Cutting planes from counting electrons and coupling spins: three empty orbitals and three lone pairs of BSe⁺ at 2.75 Å

BSe⁺, with its nuclei 2.75 Å apart along z. We keep 6 electrons in 6 localized RHF/def2-TZVP orbitals, and freeze the other 32. Filled in the mean field: 1 = s(B), 2 = px(Se), 3 = py(Se). Empty: 4 = px(B), 5 = py(B), 6 = pz(Se).

H = Σ h_pq E_pq + ½ Σ (pq|rs)(E_pq E_rs − δ_qr E_ps), where E_pq = a_p†a_q + b_p†b_q, and a and b annihilate up and down electrons. Our bounds are for this finite model, defined by these rounded integrals, with h_pq = h_qp, (pq|rs) = (qp|rs) = (rs|pq) and all others zero. All energies are in millihartree.
h11 = −2161, h22 = −2082, h33 = −2082, h44 = −1856, h55 = −1856, h66 = −2101, h16 = 43, h24 = 30, h35 = 30
(11|11) = 493, (11|22) = 202, (11|33) = 202, (11|44) = 458, (11|55) = 458, (11|66) = 210, (22|22) = 409, (22|33) = 364, (22|44) = 202, (22|55) = 197, (22|66) = 375, (33|33) = 409, (33|44) = 197, (33|55) = 202, (33|66) = 375, (44|44) = 461, (44|55) = 415, (44|66) = 203, (55|55) = 461, (55|66) = 203, (66|66) = 432
(12|12) = 4, (13|13) = 4, (14|14) = 93, (15|15) = 93, (16|16) = 12, (23|23) = 22, (24|24) = 21, (25|25) = 2, (26|26) = 25, (34|34) = 2, (35|35) = 21, (36|36) = 25, (45|45) = 23, (46|46) = 4, (56|56) = 4
(11|16) = 42, (11|24) = 51, (11|35) = 51, (22|16) = −23, (22|24) = −45, (22|35) = −36, (33|16) = −23, (33|24) = −36, (33|35) = −45, (44|16) = 39, (44|24) = 50, (44|35) = 42, (55|16) = 39, (55|24) = 42, (55|35) = 50, (66|16) = −29, (66|24) = −37, (66|35) = −37
(12|14) = 18, (12|26) = −4, (12|46) = 3, (13|15) = 18, (13|36) = −4, (13|56) = 3, (14|26) = −1, (14|46) = 15, (15|36) = −1, (15|56) = 15, (16|24) = 12, (16|35) = 12, (23|25) = −4, (23|34) = −4, (23|45) = 3, (24|35) = 17, (25|34) = 2, (25|45) = 4, (26|46) = −4, (34|45) = 4, (36|56) = −4

How far can a lower bound on the energy E of the lowest singlet be raised by linear inequalities that can be derived by hand, with no new matrix conditions? The variational 2-RDM (two-electron reduced density matrix) lower bound, or bootstrap, is a semidefinite program. Its unknowns are the one- and two-body moments (expectation values), and it minimizes ⟨H⟩ under conditions that the true state meets. The moments that it finds, the minimizer, need not be those of any state. They can be taken real, and averaged over spin rotations and the changes of orbitals' signs that leave H unchanged. We start with the sum rules ⟨N⟩ = 6, ⟨E_pq N⟩ = 6⟨E_pq⟩ and ⟨S²⟩ = 0, and with ⟨O†O⟩ ≥ 0 for every O that removes two electrons (the P condition), adds two (Q) or moves one (G). At each step we try several further conditions, and keep the cheapest that gains at least half as much as the best.

For orbital 1, say, n1 = E11, m1 = 2 − n1, S1 is its spin, and z1, s1 and d1 project on zero, single and double occupation. A configuration lists the number of electrons in each orbital. The upper bound comes from a trial state, here the lowest singlet eigenvector, at −8381.631. Its main configurations, with their weights rounded down, are 222000 75.5%, 220002 7.0%, 202002 7.0%, 112101 1.9%, 121011 1.9%, 022200 1.7%. Numbers are computed in floating point unless they are called proved. Proved bounds are rounded outwards. Unproved energies and gains can be off by 1 in their last digit, as we round them so that they add up. Working uses the printed numbers, an expectation value given without working uses the unrounded moments, and a 0 may be a small number rounded.

Step 1. P, Q and G give −8409.901, which leaves a gap of 28.270. We show a few of the moments, rounded, in units of 10⁻³. We mostly pick ones that differ a lot from the trial state's, or that a test below depends on.
moment | meaning | trial state | minimizer
n4 | electrons in px(B) | 76 | 194
n5 | electrons in py(B) | 76 | 194
z1 | s(B) empty | 44 | 75
m2n6 | holes in px(Se) times electrons in pz(Se) | 320 | 426
S1·S5 | spin correlation of s(B) and py(B) | 4 | 20
S1·S6 | spin correlation of s(B) and pz(Se) | −26 | −42
E42 | an electron from px(Se) to px(B) | 100 | 144
Against the trial state, the minimizer changes the terms of H that move no electrons by +18.41. Among the others, it saves most on moving an electron from px(Se) to px(B) (−10.22), then an electron from py(Se) to py(B) (−10.22), then two electrons from px(Se) and py(Se) to px(B) and py(B) (−8.08).
With K = n4 + n5 + n6 electrons excited, ⟨K(K − 1)⟩/⟨K⟩ would be 1 for double excitations alone. It is 1.12 in the trial state and 1.82 in the minimizer, whose excitations come in larger bunches.

To find the numbered tests, we scan thousands of simple inequalities at the minimizer, and pick a few that it breaks, favouring short ones with a large estimated gain. For contrast, we sometimes add one that it meets.

(1) The spin of s(B) can't pair fully with px(Se), py(Se) and pz(Se) at once. They have spin j ≤ 3/2, and its product with a spin ½ is at least −(j + 1)/2. So S1·(S2 + S3 + S6) ≥ −(5/4) s1.
⟨(5/4) s1 + S1·S2 + S1·S3 + S1·S6⟩ = (5/4)(36) + (−12) + (−12) + (−42) = −21, which is impossible. The trial state gives 12.2. Mixing in 21/33.2 ≈ 63% of the trial state would repair it, so alone it can close at most that much of the gap.

(2) W = S1·S6 − 2 S1·S5 vanishes unless s(B) has an unpaired electron. If only orbital 6 has one too, W ≥ −¾, and if only 5 has, W ≥ −½. If both have, W is −¼ in the quartet and ¼ ± ½√7 in the doublets. So, rounding down, W ≥ −(9/8) s1.
⟨(9/8) s1 + S1·S6 − 2 S1·S5⟩ = (9/8)(36) + (−42) − 2(20) = −41.5, which is impossible. The trial state gives 12.5. So alone it can close at most 41.5/54 ≈ 77% of the gap.

(3) X = m2 + m3 − n6, or 4 less the electrons in px(Se), py(Se) and pz(Se), takes integer values, so X² ≥ X.
⟨X⟩ = ⟨m2 + m3 − n6⟩ = 301 + 301 − 402 = 200
⟨X²⟩ = ⟨m2 + m3 + n6 + 2 z2 + 2 z3 + 2 d6 + 2 m2m3 − 2 m2n6 − 2 m3n6⟩ = 301 + 301 + 402 + 2(89) + 2(89) + 2(148) + 2(89) − 2(426) − 2(426) = 130
⟨½X(X − 1)⟩ = ½(130) − ½(200) = −35, which is impossible. The trial state gives 9.9. So alone it can close at most 35/44.9 ≈ 78% of the gap.

(4) An orbital that is empty or doubly occupied acts as a spin ½ (Anderson's pseudospin), which adding a pair flips. W = ¼[(n1 − 1)(n3 − 1) + (E13² + E31²)] is a product of the pseudospins of s(B) and py(Se). It is ¼ or −¾ if neither is singly occupied, and otherwise 0. So W ≤ ¼(1 − s3).
⟨¼(1 − s3) − W⟩ = ⟨¼ m1 + ½ z3 − ¼ m1m3 − ½ E31²⟩ = ¼(187) + ½(89) − ¼(189) − ½(63) = 12.5, so it holds. The trial state gives 55.

A condition's cost is its number of Lagrange multipliers: one for an equation or inequality, and r(r + 1)/2 for each spin block with r rows, which makes 2034 for P, Q and G. Its gain is the rise in the bound when we add it and solve again.
condition | cost | gain
(1) alone | 1 | 1.964
(2) alone | 1 | 1.240
(3) alone | 1 | 1.574
(1), (2) and (3) | 3 | 3.394
(3) for every choice of orbitals | 20 | 1.574
(4) for every choice of orbitals | 30 | 0.000
(2) for every choice of orbitals | 120 | 2.068
We keep (1) alone, and the gap falls to 26.306.

Step 2.
moment | meaning | trial state | minimizer
n4 | electrons in px(B) | 76 | 194
n5 | electrons in py(B) | 76 | 194
z1 | s(B) empty | 44 | 67
S1·S6 | spin correlation of s(B) and pz(Se) | −26 | −73
E42 | an electron from px(Se) to px(B) | 100 | 173
⟨K(K − 1)⟩/⟨K⟩ is 1.54, against 1.12 in the trial state.

(5) An odd number of electrons in pz(Se) leaves a net spin. With Y = n6 − 1 and T = 2 S1 + S6, Y + 2Tz is odd, so its square is at least 1, and averaging over rotations gives 3Y² + 4T² ≥ 3.
⟨Y²⟩ = ⟨1 − n6 + 2 d6⟩ = 1000 − 414 + 2(136) = 858
⟨T²⟩ = ⟨3 s1 + ¾ s6 + 4 S1·S6⟩ = 3(74) + ¾(142) + 4(−73) = 36.5
⟨3Y² + 4T² − 3⟩ = 3(858) + 4(36.5) − 3000 = −280, which is impossible. The trial state gives 89. So alone it can close at most 280/369 ≈ 76% of the gap.

condition | cost | gain
(5) alone | 1 | 0.321
(3) alone | 1 | 0.898
(5) for every choice of orbitals | 30 | 0.321
(2) for every choice of orbitals | 120 | 0.619
We keep (3) alone, and the gap falls to 25.408.

Step 3.
moment | meaning | trial state | minimizer
z1 | s(B) empty | 44 | 66
S1·S6 | spin correlation of s(B) and pz(Se) | −26 | −79
S2·S4 | spin correlation of px(Se) and px(B) | −19 | −86
S3·S5 | spin correlation of py(Se) and py(B) | −19 | −86
E42 | an electron from px(Se) to px(B) | 100 | 172
⟨K(K − 1)⟩/⟨K⟩ is 1.53, against 1.12 in the trial state.

(6) W = S1·S6 − S1·S4 vanishes unless s(B) has an unpaired electron. If only orbital 6 has one too, W ≥ −¾, and if only 4 has, W ≥ −¼. If both have, W is 0 in the quartet and ±½√3 in the doublets. So, rounding down, W ≥ −⅞ s1.
⟨⅞ s1 + S1·S6 − S1·S4⟩ = ⅞(81) + (−79) − 20 ≈ −28.1, which is impossible. The trial state gives 6.4. So alone it can close at most 28.1/34.5 ≈ 81% of the gap.

condition | cost | gain
(6) alone | 1 | 0.692
(5) alone | 1 | 0.411
(6) for every choice of orbitals | 120 | 0.905
(2) for every choice of orbitals | 120 | 0.785
We keep (6) alone, and the gap falls to 24.716.

In one more step we solve with 5 conditions, but the one that we would keep narrows the gap by under 1%. We stop without it.

Erdahl's T1 condition is ⟨O†O + OO†⟩ ≥ 0 for any sum O of products of three annihilators. The three-body terms cancel. T2 is like T1, but for products of a creator followed by two annihilators. T2′ extends T2 by letting each of its two squares add its own single annihilators, on any of the same orbitals, to O.
These three additions cost 3, and close 13% of the gap. Leaving out each addition in turn would lose 0.718, 1.068 and 0.692. For comparison, P, Q and G would leave 12.956 with all of T1 at a cost of 2695, or 11.950 with all of T2′ at a cost of 30201. On top of all of T2′, our inequalities would still gain 0.971, so it doesn't imply them all.

For the conditions that we kept, the Lagrange multipliers write H as a constant plus terms with nonnegative expectation values (a sum-of-squares certificate, too long to print). Rounding them and the trial state, checking in exact arithmetic and rounding the result outwards proves −8406.347 ≤ E ≤ −8381.631.
Evaluating the certificate in the trial state shows where the remaining gap is, rounded so as to add up: 2.519 in P, 3.533 in Q, 16.654 in G, 1.145 in (1), 0.627 in (3) and 0.238 in (6).